Weighted clusters for the spin-1/2 Heisenberg model on a five-coordinated tetragonal net, J = (0.3, 1, 0.3)

Spins 1/2 sit on an infinite five-coordinated tetragonal net. Its 3D cell has eight sites (A1 to A8), and A4(1,0,0) is A4 shifted by (1,0,0) cells. Each cell's 20 bonds form three symmetry classes:
class 1, J₁ = 0.3: A1–A4(1,0,0), A1–A7, A2–A3, A2–A6(0,0,−1), A3–A5, A4–A8(−1,0,−1), A5–A6, A7–A8 (making chains)
class 2, J₂ = 1: A1–A3(0,−1,0), A1–A3(1,−1,0), A2–A4, A2–A4(0,1,0), A5–A7, A5–A7(0,1,0), A6–A8, A6–A8(−1,0,0) (making chains)
class 3, J₃ = 0.3: A1–A2, A3–A7(−1,0,0), A4–A6(−1,−1,−1), A5–A8(−1,1,0) (making dimers)
H = Σ J Sᵢ·Sⱼ counts each bond once, with ħ = 1. Bound the ground-state energy per site, e.

Bounds are rounded outwards (lower ones down, upper ones up). Unless stated otherwise, gaps and percentages come from the printed numbers.

Let c₁, c₂, c₃ be the means of ⟨S·S⟩ over each class. Then e = 0.3 c₁ + c₂ + 0.15 c₃. Adding angular momenta shows 2c₂ ≥ −1 on a two-arm star (A1, A3(0,−1,0), A3(1,−1,0)), 2c₂ + c₃ ≥ −5/4 on a three-arm star (A1, A2, A3(0,−1,0), A3(1,−1,0)) and c₁ + 2c₂ ≥ −5/4 on a three-arm star (A1, A7, A3(0,−1,0), A3(1,−1,0)). Multiplying by 0.05, 0.15 and 0.3 and summing gives e ≥ −0.6125.

Any state bounds e from above. These repeat a unit along the given cell vectors, perhaps with commuting or disjoint gates on top, so that interval arithmetic can evaluate them on the infinite lattice.
optimized unit | repeated by | e ≤
eight unentangled spins | (1,0,0) (0,1,0) (0,0,1) | −0.2875 + 10⁻⁶
eight spins with 20 commuting gates exp(−iθSᶻSᶻ), one a bond, in local axes | (1,0,0) (0,1,0) (0,0,1) | −0.4307
two 12-site clusters | (2,−1,0) (1,1,0) (0,0,1) | −0.4259
two 12-site clusters joined by six 4-site gates | (2,1,0) (1,−1,0) (0,1,1) | −0.4497

For Anderson's cluster bound, spread one cell's total couplings, 2.4 for c₁, 8 for c₂ and 1.2 for c₃, over the matching terms in a cluster, to make an operator W. Averaged over its symmetry copies, ⟨W⟩ = 8e in the ground state, so e ≥ λ/8 for its lowest eigenvalue λ. The weights can be tuned, and other terms added with weights that cancel over equivalent places, since neither changes that average. These are six of 48 clusters tried with tuned weights, each the best trade-off of bound and simplicity in its size range, except IV, picked as a weaker contrast:
I, a square with two of its twelve neighbours: A1, A7, A5(0,−1,0), A3(0,−1,0), A7(0,−1,0), A3(1,−1,0)
II, A1 with its five neighbours and two further sites: A1, A7, A4(1,0,0), A3(0,−1,0), A3(1,−1,0), A2, A5(0,−1,0), A7(0,−1,0)
III, A1 with its five neighbours and five further sites: A1, A7, A4(1,0,0), A3(0,−1,0), A3(1,−1,0), A2, A5(0,−1,0), A2(0,−1,0), A4, A7(0,−1,0), A1(−1,0,0)
IV, a class-3 bond with six of its eight neighbours and four further sites: A1, A2, A3, A4(1,0,0), A4, A3(0,−1,0), A7, A6(0,0,−1), A1(−1,0,0), A2(0,−1,0), A5(0,−1,0), A8(−1,0,−1)
V, A1 with its five neighbours and seven further sites: A1, A7, A4(1,0,0), A3(0,−1,0), A3(1,−1,0), A2, A5(0,−1,0), A2(0,−1,0), A4, A7(0,−1,0), A2(1,−1,0), A1(−1,0,0), A2(1,0,0)
VI, A1 with its five neighbours and eight further sites: A1, A7, A4(1,0,0), A3(0,−1,0), A3(1,−1,0), A2, A5(0,−1,0), A2(0,−1,0), A4, A7(0,−1,0), A2(1,−1,0), A2(1,0,0), A3(1,0,0), A1(−1,0,0)

The table has certified lower bounds on e, with the number of free weights in brackets. The gap is from a row's best bound to the best trial state's energy, relative to that energy's magnitude, 0.4497.
cluster | sites | bonds by class | equal weights | tuned weights | added pair terms | added four-site terms | gap | seconds
I | 6 | 2+4+1 | −0.5659 | −0.5369 (1) | none free | none free | 19% | <0.1
II | 8 | 3+4+2 | −0.5424 | −0.5327 (6) | −0.5196 (12) | −0.5195 (33) | 16% | 0.2
III | 11 | 5+7+2 | −0.5502 | −0.5210 (11) | −0.5145 (29) | not run | 14% | 1
IV | 12 | 8+6+1 | −0.6666 | −0.5334 (5) | −0.5285 (12) | not run | 18% | 0.7
V | 13 | 6+9+2 | −0.5545 | −0.5209 (14) | −0.5134 (47) | not run | 14% | 11
VI | 14 | 7+9+3 | −0.5698 | −0.5209 (16) | −0.5132 (56) | not run | 14% | 18
On VI, tuned weights close 41% of the gap from −0.5698 and added pair terms 6.4%. The 11 sites of III beat the 12 of IV by 0.014.

Number the sites of III from 1 to 11. Each row's terms share its weight evenly.
for | terms | equal weight | mean in a ground state of that W | tuned weight
c₁ | 1–2 | 0.48 | 0.051 | 0.63
c₁ | 1–3 | 0.48 | −0.351 | 0.32
c₁ | 4–7 | 0.48 | −0.075 | 0.67
c₁ | 4–8 | 0.48 | −0.157 | 0.38
c₁ | 9–11 | 0.48 | −0.130 | 0.4
c₂ | 1–4 | 8/7 | −0.201 | 2.67
c₂ | 1–5 | 8/7 | −0.509 | 1.54
c₂ | 2–7 | 8/7 | −0.616 | 0.62
c₂ | 4–11 | 8/7 | −0.657 | 1.16
c₂ | 6–9 | 8/7 | −0.427 | 0.67
c₂ | 7–10 | 8/7 | −0.339 | 0.77
c₂ | 8–9 | 8/7 | −0.530 | 0.57
c₃ | 1–6 | 0.6 | −0.190 | 0.69
c₃ | 5–10 | 0.6 | −0.372 | 0.51
Equal weights let c₂ be −0.657 on 4–11 but −0.201 on the equivalent 1–4. Tuning gives these two terms the weights 1.2 and 2.7, and both means become −0.474 in a mixture of the tuned W's lowest states. For total Sᶻ = 1/2, 3/2, 5/2, 7/2, 9/2, W's lowest levels are −4.1676, −4.1676, −3.6765, −2.5715, −1.3494, and no other sector goes below the least of them. With these rounded weights, interval Cholesky factorization proves W ≥ −4.1677, so e ≥ −0.5210.

That optimum still tells apart operators that the lattice makes equivalent. Added terms equalize the sets (a), (b) and (c) in turn, each the best of up to four tried, using six of the 18 further free weights.
set | added terms | mean just before its turn | weight
(a) | S·S on 1–8 | 0.051 | 0.19
(a) | S·S on 2–5 | 0.076 | 0.45
(a) | S·S on 4–10 | 0.028 | −0.22
(a) | S·S on 6–11 | −0.008 | −0.42
(b) | S·S on 1–7 | 0.071 | 0.13
(b) | S·S on 3–5 | 0.121 | 0.28
(b) | S·S on 4–9 | 0.044 | −0.41
(c) | S·S on 3–6 | 0.135 | 0.06
(c) | S·S on 3–8 | 0.070 | −0.06
The 14 earlier weights are now 0.91, 0.7, 0.45, 0.46, −0.12, 3.74, 2.12, 0.18, 1.62, 0.08, 0.21, 0.05, 0.83, 0.37. With this rounding, W ≥ −4.1258, so e ≥ −0.5158, a gain of 0.0052. With unrounded weights, the three steps bring 65.5%, 29.7% and 4.8% of the gain. The table's −0.5145 comes from a separate certificate, with all 29 free weights tuned to seven decimals.

The best lower bound is the table's entry for VI with added pair terms, whose certificate isn't printed. So −0.5132 ≤ e ≤ −0.4497, which is 0.1622 to 0.2257 below the unentangled state's −0.2875. Diagonalizing 16 sites with periods (1,1,0) (1,−1,0) (0,0,1) gives an uncertified −0.5060.
uncertified mean | optimum of cluster VI | best trial state | difference × coefficient in e
c₁ | −0.0914 | −0.1048 | −0.0040
c₂ | −0.4825 | −0.4311 | 0.0514
c₃ | −0.0214 | 0.0854 | 0.0160
The last column adds up to 0.0634, which differs from cluster VI's gap of 0.0635 owing to rounding.

Retuning cluster V, without added terms, at other values of J₁ gives these bounds, beside its uncertified means:
J₁ | e ≥ | c₁ | c₂ | c₃
−0.3 | −0.5441 | 0.15 | −0.46 | −0.24
−0.1 | −0.5187 | 0.10 | −0.48 | −0.18
0.1 | −0.5087 | −0.01 | −0.49 | −0.11
0.5 | −0.5579 | −0.25 | −0.43 | −0.05
0.7 | −0.6166 | −0.33 | −0.37 | −0.08
1.1 | −0.7668 | −0.41 | −0.30 | −0.11
Used as a trial state at another J₁, the original ground state has energy e + (c₁)(J₁ − 0.3), which can't be below that row's bound. Since e ≤ −0.4497, J₁ = 1.1 gives c₁ ≥ (−0.7668 + 0.4497)/0.8 ≥ −0.397 and J₁ = −0.3 gives c₁ ≤ (−0.5441 + 0.4497)/(−0.6) ≤ 0.158.